Bazley's bounds for two anyons with statistics parameter 3/4 in a trap, with dipolar repulsion

Two anyons in a plane gain the phase exp(iπα), α = 3/4, on exchange, and their wavefunction vanishes at contact. They have H = ½(p₁² + p₂² + r₁² + r₂²) + V in oscillator units, with V = 50/r³ at distance r. E is the lowest level with relative angular momentum −2 + α and an unexcited centre of mass.

Bounds are rounded outwards (lower ones down, upper ones up). Gaps come from the printed numbers.

Write the state as f(r) times the free r^(5/4) exp(−r²/4). On f, H = 13/4 + K + V, and means ⟨…⟩ have the weight r^(7/2) exp(−r²/2). Here Krᵏ = k rᵏ − k(k + 5/2) rᵏ⁻², so Kr² = −9 + 2r². ⟨Krᵏ⟩ = 0 and ⟨r⟩ = μ = √2 Γ(11/4)/Γ(9/4) ≈ 2.007553 give ⟨r⁻³⟩ = (4/21)μ, ⟨r⁻¹⟩ = (2/7)μ, ⟨r²⟩ = 9/2, ⟨r³⟩ = (11/2)μ, ⟨r⁴⟩ = 117/4, ⟨r⁵⟩ = (165/4)μ and ⟨r⁷⟩ = (3135/8)μ.

K has eigenfunctions f₀ = 1 and f₁ = 1 − (2/9)r², at 0 and 2, and ⟨f₁²⟩ = ⟨1 − (4/9)r² + (4/81)r⁴⟩ = 1 − 2 + 13/9 = 4/9. If P projects on the first n, Schwarz's inequality gives Bazley's V ≥ P(PV⁻¹P)⁻¹P. K plus this smaller operator is an n × n matrix with all other levels untouched, so its levels are lower bounds. V⁻¹ = r³/50 needs
⟨f₀|r³|f₀⟩ = ⟨r³⟩ = (11/2)μ
⟨f₀|r³|f₁⟩ = ⟨r³ − (2/9)r⁵⟩ = (11/2)μ − (55/6)μ = −(11/3)μ
⟨f₁|r³|f₁⟩ = ⟨r³ − (4/9)r⁵ + (4/81)r⁷⟩ = (11/2)μ − (55/3)μ + (1045/54)μ = (176/27)μ.
Normalized, V⁻¹ ≈ [[0.2208, −0.2208], [−0.2208, 0.5889]], which is inverted before rounding.
n = 1 gives the level 50/((11/2)μ) ≈ 4.528, but f₁ stays at 2, so only E − 13/4 ≥ 2.
For n = 2, inverting and adding K gives [[7.245, 2.717], [2.717, 4.717]], with lowest eigenvalue 5.981 − √(1.264² + 2.717²) ≈ 2.984 < 4, so E − 13/4 ≥ 2.984.

From above, ⟨1/r³ − (2/9)/r⟩ = (4/21)μ − (4/63)μ = (8/63)μ and ⟨1/r³ − (4/9)/r + (4/81)r⟩ = (4/21)μ − (8/63)μ + (4/81)μ = (64/567)μ give the Ritz matrix [[19.120, 19.120], [19.120, 27.493]], with lowest eigenvalue 23.3065 − √(4.1865² + 19.120²) ≈ 3.734. Here are the bounds on E − 13/4, with gaps relative to V's shift of this level, about 3.10.
n | lower | upper | gap
1 | 2.000 | 19.120 | 552%
2 | 2.984 | 3.734 | 24%
4 | 3.1001 | 3.1015 | 0.045%
8 | 3.10110 | 3.10123 | 0.0042%
16 | 3.1011318 | 3.1011371 | 0.00017%
32 | 3.101134868 | 3.101134885 | 5.5×10⁻⁷%
Altogether 6.351134868 ≤ E ≤ 6.351134885.